The lowest band of a two-dimensional electron in a reversing magnetic field

H = −∂²/∂x² + (−i∂/∂y − A(x))² + V(x) acts in the continuum plane. The field B = A′ is 2 for x < 0, 0 for 0 < x < 1, −0.5 for 1 < x < 2 and 1 for x > 2, and A(0) = 0. V is 0.5 for 0 < x < 1, and otherwise 0. Enclose E, the bottom of the spectrum.

Bounds are rounded outwards (lower ones down, upper ones up), and the least values of G and the parabolas' minima are rounded down. Gaps come from the printed numbers.

Here A = 2x, 0, −½x + 0.5 and x − 2.5 in turn. For ψ = e^(iky)f(x), the potential for f is (A − k)² + V, with lowest level E(k). The commutator of the two velocities gives H ≥ B + V ≥ −0.5. Keeping some kinetic energy, H ≥ −0.6975∂²/∂x² + 0.55B + V, a potential with steps 1.1, 0.5, −0.275 and 0.55 whose spectrum starts above 0.397.

From above, take f = 4 + 3x − x² on −1 < x < 4, and 0 elsewhere.
x | ∫f² | ∫f′² | ∫Af² | ∫A²f²
−1 to 0 | 181/30 | 49/3 | −97/30 | 284/105
0 to 1 | 811/30 | 13/3 | 0 | 0
1 to 2 | 1141/30 | 1/3 | −1141/120 | 331/105
2 to 4 | 496/15 | 62/3 | 44/15 | 632/105
The best k is ⟨A⟩ ≈ −0.0942, with energy 0.4000 + 0.1140 − 0.0089 + 0.1298 (the last from V), so E ≤ 0.635.

At k = −0.1, for any continuous F, expanding ∫(f′ + Ff)² ≥ 0 bounds E(k) by the least of G = F′ − F² + (A + 0.1)² + V.
x | F | G | least
below 0 | −0.62 + 1.2x | 0.8256 + 1.888x + 2.56x² | 0.477
0 to 0.25 | −0.62 + 0.36x | 0.4856 + 0.4464x − 0.1296x² | 0.485
0.25 to 0.5 | −0.6 + 0.28x | 0.43 + 0.336x − 0.0784x² | 0.509
0.5 to 0.75 | −0.56 + 0.2x | 0.3964 + 0.224x − 0.04x² | 0.498
0.75 to 1 | −0.53 + 0.16x | 0.3891 + 0.1696x − 0.0256x² | 0.501
1 to 1.25 | −0.97 + 0.6x | 0.0191 + 0.564x − 0.11x² | 0.473
1.25 to 1.5 | −0.87 + 0.52x | 0.1231 + 0.3048x − 0.0204x² | 0.472
1.5 to 1.75 | −0.81 + 0.48x | 0.1839 + 0.1776x + 0.0196x² | 0.494
1.75 to 2 | −0.67 + 0.4x | 0.3111 − 0.064x + 0.09x² | 0.474
2 to 2.25 | −0.91 + 0.52x | 5.4519 − 3.8536x + 0.7296x² | 0.474
2.25 to 2.5 | −1.18 + 0.64x | 5.0076 − 3.2896x + 0.5904x² | 0.473
2.5 to 2.75 | −1.38 + 0.72x | 4.5756 − 2.8128x + 0.4816x² | 0.482
2.75 to 3 | −1.49 + 0.76x | 4.2999 − 2.5352x + 0.4224x² | 0.495
3 to 3.25 | −1.49 + 0.76x | 4.2999 − 2.5352x + 0.4224x² | 0.495
3.25 to 3.5 | −1.36 + 0.72x | 4.6304 − 2.8416x + 0.4816x² | 0.482
above 3.5 | −1.99 + 0.9x | 2.6999 − 1.218x + 0.19x² | 0.764
So E(−0.1) ≥ 0.472, against an uncertified estimate of 0.538.

Outside −4.5 ≤ k ≤ 4, |A − k| ≥ 4 for 0 ≤ x ≤ 2. Any zero of A − k then has 2.5 magnetic lengths of uniform field on each side. Cut out with Neumann ends, that oscillator starts above 0.98|B|, and the potential is higher everywhere else, so E(k) ≥ 0.98. In between, E(k) − k² is a minimum of functions linear in k, so it's concave and lies above its chords. Fine step potentials bound E(k) at each node:
k | E(k) ≥ | parabola below E back to the last node (rounded) | its minimum
−4.5 | 1.999 | – | –
−3.2 | 1.998 | k² + 7.699231k + 16.395538 | 1.575 at −3.85
−2 | 1.947 | k² + 5.1575k + 8.2620 | 1.612 at −2.58
−0.6 | 0.749 | k² + 1.7443k + 1.4356 | 0.674 at −0.87
−0.1 | 0.537 | k² + 0.2760k + 0.5546 | 0.535 at −0.14
0 | 0.543 | k² + 0.1600k + 0.5430 | 0.536 at −0.08
0.2 | 0.597 | k² + 0.0700k + 0.5430 | 0.543 at 0
0.9 | 0.928 | k² − 0.6271k + 0.6824 | 0.584 at 0.31
2 | 0.999 | k² − 2.8355k + 2.6699 | 0.659 at 1.42
3 | 0.999 | k² − 5.0000k + 6.9990 | 0.749 at 2.50
4 | 0.999 | k² − 7.0000k + 12.9990 | 0.749 at 3.50
The weakest stretch, −0.6 to −0.1, gives E ≥ 0.535.

Finite elements at k = −0.089 give E ≤ 0.537531. Adding nodes where the bound is weakest, with each E(k) bounded to five places:
nodes | weakest k | lower | gap/max abs(B) | seconds
2 | −0.19 | −17 | 8.8 | 0.9
4 | 1.94 | −3.3 | 1.9 | 1
7 | −0.65 | 0.12 | 0.21 | 2
11 | −0.14 | 0.5361 | 7.2e-4 | 3
13 | −0.09 | 0.537473 | 2.9e-5 | 4
With 13 nodes, the parabolas stay above the unrounded upper bound outside [−0.1, −0.08], so any minimizing k lies there.

At k = −0.089, ⟨x⟩ ≈ 1.63, ⟨(A − k)²⟩ ≈ 0.147 and E″ ≈ 1.5, and the regions hold 0.04875, 0.20568, 0.38254 and 0.36303 of the state (uncertified). The band dips at least 0.462 below the bulk Landau level 1.